Classical Heisenberg spins on the lattice of A15 chains, with J₁, J₂, J₄ and J₄′

The infinite lattice of A15 chains has sites (0,2,−1), (2,−1,0), (2,1,0), (0,2,1), (−1,0,2), (1,0,2), repeated with periods (4,0,0), (0,4,0) and (0,0,4), with metric R² = x² + y² + z². Each site has a classical unit vector S in three dimensions, and H = Σ J Sᵢ·Sⱼ, counting each pair once, with couplings labelled by symmetry class.

class | R² | example | pairs per site
1 | 4 | (2,−1,0) to (2,1,0) | 1
2 | 6 | (2,1,0) to (0,2,1) | 4
4 | 16 | (−2,1,0) to (2,1,0), no site at its midpoint | 2
4′ | 16 | (2,−3,0) to (2,1,0), a site at its midpoint | 1

Bound the ground-state energy per site, E₀, for (J₁, J₂, J₄, J₄′) = (8, 6, 3, 3), (5, −1, −1, −1), (8, 1, 2, 3) and (−2, 1, 1, −2).

Decimal bounds are rounded outwards (lower ones down, upper ones up). Gaps come from the printed bounds.

The Luttinger–Tisza method relaxes |S| = 1 on every site to ⟨|S|²⟩ = 1 on average. The energy is then a quadratic form in Fourier modes, so E₀ ≥ min λ(k), where λ is the lowest eigenvalue of Λ = ½ Σ J e^(ik·r), summed over the separations r from one sublattice to another. Here k·r = ux + vy + wz, and the sublattices are those of (0,2,1), (1,0,2), (2,1,0), (0,2,−1), (2,−1,0) and (−1,0,2). The nonzero upper entries are
Λ₁₁ = Λ₄₄ = J₄(cos 4u + cos 4v) + J₄′ cos 4w
Λ₁₂ = (1/2)J₂(e^(i(u+2v+w)) + e^(i(u−2v+w)))
Λ₁₃ = (1/2)J₂(e^(i(2u−v−w)) + e^(i(−2u−v−w)))
Λ₁₄ = J₁ cos 2w
Λ₁₅ = Λ₃₄ = (1/2)J₂(e^(i(2u+v−w)) + e^(i(−2u+v−w)))
Λ₁₆ = Λ₂₄ = (1/2)J₂(e^(i(−u+2v+w)) + e^(i(−u−2v+w)))
Λ₂₂ = Λ₆₆ = J₄(cos 4v + cos 4w) + J₄′ cos 4u
Λ₂₃ = Λ₅₆ = (1/2)J₂(e^(i(u+v+2w)) + e^(i(u+v−2w)))
Λ₂₅ = Λ₃₆ = (1/2)J₂(e^(i(u−v+2w)) + e^(i(u−v−2w)))
Λ₂₆ = J₁ cos 2u
Λ₃₃ = Λ₅₅ = J₄(cos 4u + cos 4w) + J₄′ cos 4v
Λ₃₅ = J₁ cos 2v
Λ₄₅ = (1/2)J₂(e^(i(2u+v+w)) + e^(i(−2u+v+w)))
Λ₄₆ = (1/2)J₂(e^(i(−u+2v−w)) + e^(i(−u−2v−w)))

Symmetric points of the zone, with some exact eigenvalues, are:
k₁ = (0°, 0°, 0°): J₁ − 2J₂ + 2J₄ + J₄′ (×2), 2J₄ + J₄′ − J₁ (×3), J₁ + 4J₂ + 2J₄ + J₄′
k₂ = (45°, 0°, 0°): J₄′ − J₁ (×2), and four more
k₃ = (45°, 45°, 0°): −2J₂ − J₄′, J₄′ − J₁ − 2J₄, −J₄′ (×2), J₁ − 2J₄ + J₄′, 2J₂ − J₄′
k₄ = (45°, 45°, 45°): −2J₄ − J₄′ (×6)

For (8, 6, 3, 3), in terms of each class's mean C = ⟨Sᵢ·Sⱼ⟩, the energy per site is E = 8C₁ + 24C₂ + 6C₄ + 3C₄′ ≥ −41. A squared sum of the spins a, b, c, … of a cluster is never negative, and averaging it over the cluster's symmetry images constrains these means. Brackets give the classes of its pairs. Elaborate squares can do better than simple ones, but are listed only where they match the best bound from λ.
On the tetrahedron a (0,2,−1), b (−2,1,0), c (2,1,0), d (0,2,1) [ad in class 1; ab, ac, bd, cd in 2; bc in 4], ⟨|a + b + c + d|²⟩ = 4 + 2C₁ + 8C₂ + 2C₄, so L₁ = 2 + C₁ + 4C₂ + C₄ ≥ 0.
On the tetrahedron a (1,0,−2), b (−2,−1,0), c (−2,1,0), d (1,0,2) [bc in 1; ab, ac, bd, cd in a further class 3, with R² = 14; ad in 4], ⟨|b + c − a − d|²⟩ = 4 + 2C₁ + 2C₄ − 8C₃, so 2 + C₁ + C₄ − 4C₃ ≥ 0. On a (1,0,−2), b (2,−1,0), c (2,1,0), d (2,3,0), e (1,0,2) [bc, cd in 1; ab, ac, be, ce in 2; ad, de in 3; ae in 4; bd in 4′], ⟨|a + 2b + c + d + e|²⟩ = 8 + 6C₁ + 12C₂ + 2C₄ + 4C₄′ + 4C₃, so 4 + 3C₁ + 6C₂ + C₄ + 2C₄′ + 2C₃ ≥ 0. Adding these two with weights 1 and 2 cancels C₃ and leaves L₂ = 10 + 7C₁ + 12C₂ + 3C₄ + 4C₄′ ≥ 0. So E + 15 = (9/2)L₁ + (1/2)L₂ + (1 + C₄′) ≥ 0.
In floating point, λ = 1, −5.6491, −15, −9 at the symmetric points. The least found is −15, at k₃.
Coplanar spins at azimuth k·r + φ on the site at r (one φ for each sublattice), with k = (45°, 45°, 13.6°), φ = (0°, 180°, −90°, 180°, 0°, 90°), all at polar angle 90° (as whenever none is given), have C = (−0.29647, −0.29647, −0.47263, −0.47263) and E ≤ −13.7407. Noncoplanar spins, optimized in the 24-site cell with periods (4,4,4), (4,−4,4), (−4,4,4) (directions not listed), have C = (0, −1/2, 0, −1) and E = −15. So E₀ = −15. Relative to the size of the upper bound, the gaps were 173% (bonds) and 0 (squares). The lower bound used only ⟨|S|²⟩ = 1, so it holds for every mode. The uniform mode has eigenvalue 41, so at magnetization M, E ≥ −15 + 56M², and a field h ≥ 112, which adds −hM, saturates the spins.

For (5, −1, −1, −1), E = 5C₁ − 4C₂ − 2C₄ − C₄′ ≥ −12.
On the tetrahedron a (2,−1,0), b (2,1,0), c (1,0,2), d (3,0,2) [ab, cd in 1; ac, ad, bc, bd in 2], ⟨|c + d − a − b|²⟩ = 4 + 4C₁ − 8C₂, so L₃ = 1 + C₁ − 2C₂ ≥ 0. So E + 8 = 2L₃ + 3(1 + C₁) + 2(1 − C₄) + (1 − C₄′) ≥ 0.
Here λ = −8, −6, −4, 3 at the symmetric points. The least found is −8, at k₁.
Collinear spins with k = (0°, 0°, 0°), φ = (0°, 0°, 180°, 180°, 0°, 180°) have C = (−1, 0, 1, 1) and E = −8. So E₀ = −8. The gaps were 50% (bonds) and 0 (squares).

For (8, 1, 2, 3), E = 8C₁ + 4C₂ + 4C₄ + 3C₄′ ≥ −19.
On (2,−1,0), (2,1,0), (2,3,0) [ab, bc in 1; ac in 4′], ⟨|a + 2b + c|²⟩ = 6 + 8C₁ + 2C₄′, so L₄ = 3 + 4C₁ + C₄′ ≥ 0.
On the sites of L₄, L₅ = ⟨|a + b + c|²⟩ = 3 + 4C₁ + 2C₄′ ≥ 0. So E + 41/4 = L₁ + (1/2)L₄ + (5/4)L₅ + 3(1 + C₄) ≥ 0.
Here λ = −1, −5, −9, −7 at the symmetric points. The least found is −29/3, at k = (45°, 45°, 24.1°). A grid of N steps along each reciprocal period misses at most B(2π/N)²/8, where B sums bounds on Λ's second derivatives in those phases. With B = 63/4, the grids N = 8, 64, 8192 (refined only where needed, in interval arithmetic) have the least λ = −9.6569, −9.6665, −29/3, and so prove E₀ ≥ −10.9, −9.686, −9.6667, in 1 s. The eigenvector there would need |S|² = (3, 0, 0, 3, 0, 0) on the sublattices.
Coplanar spins with k = (54.1°, 54.1°, 35.9°), φ = (0°, −90°, 90°, 180°, 90°, −90°) have C = (−0.31233, −0.10739, −0.80489, −0.80489) and E ≤ −8.5624. Coplanar spins, optimized in the 24-site cell with periods (4,4,4), (4,−4,4), (−4,4,4) (directions not listed), have C = (−1, 0, −1, 1) and E = −9. So −9.6667 ≤ E₀ ≤ −9. The gaps were 111% (bonds), 14% (squares) and 7.4% (Luttinger–Tisza).

For (−2, 1, 1, −2), E = −2C₁ + 4C₂ + 2C₄ − 2C₄′ ≥ −10.
On the rectangle a (−2,1,0), b (2,1,0), c (−2,3,0), d (2,3,0) [ac, bd in 1; ab, cd in 4; ad, bc in a further class 5′, with R² = 20], ⟨|a + b − c − d|²⟩ = 4 − 4C₁ + 4C₄ − 4C₅′, so 1 − C₁ + C₄ − C₅′ ≥ 0. On a (1,0,−2), b (−2,1,0), c (2,1,0), d (0,−2,1), e (0,2,1), f (1,0,2) [ac, be, ce, cf, df, ef in 2; ab, ad, ae, bd, bf, cd in 3; af, bc, de in 4], ⟨|a + b + c + d + e + f|²⟩ = 6 + 12C₂ + 6C₄ + 12C₃, so 1 + 2C₂ + C₄ + 2C₃ ≥ 0. On a (3,0,−2), b (0,2,−1), c (2,−1,0), d (2,3,0), e (4,2,1), f (1,0,2) [ac, bd, cf, de in 2; ab, ad, ae, bc, bf, ce, df, ef in 3; cd in 4′; af, be in 5′], ⟨|b + 2d + e − a − 2c − f|²⟩ = 12 + 16C₂ − 8C₄′ − 24C₃ + 4C₅′, so 3 + 4C₂ − 2C₄′ − 6C₃ + C₅′ ≥ 0. Adding these three with weights 1, 3 and 1 cancels C₃ and C₅′ and leaves L₆ = 7 − C₁ + 10C₂ + 4C₄ − 2C₄′ ≥ 0. So E + 6 = (2/5)L₆ + (8/5)(1 − C₁) + (2/5)(1 + C₄) + (6/5)(1 − C₄′) ≥ 0.
Here λ = −4, −4.4721, −6, 0 at the symmetric points. The least found is −6, at k₃.
Coplanar spins with k = (180°, 0°, 0°), φ = (0°, 60°, 120°, 0°, 120°, 60°) have C = (1, −1/2, 1, 1) and E = −4. Coplanar spins with k = (45°, 45°, 0°), φ = (0°, 0°, 0°, 0°, 0°, 180°) and polar angles (90°, 180°, 0°, 90°, 0°, 180°) have C = (1, −1/3, 1/3, 1) and E = −14/3. Coplanar spins, optimized in the 24-site cell with periods (4,4,4), (4,−4,4), (−4,4,4) (directions not listed), have C = (1, 0, −1, 1) and E = −6. So E₀ = −6. The gaps were 67% (bonds) and 0 (squares).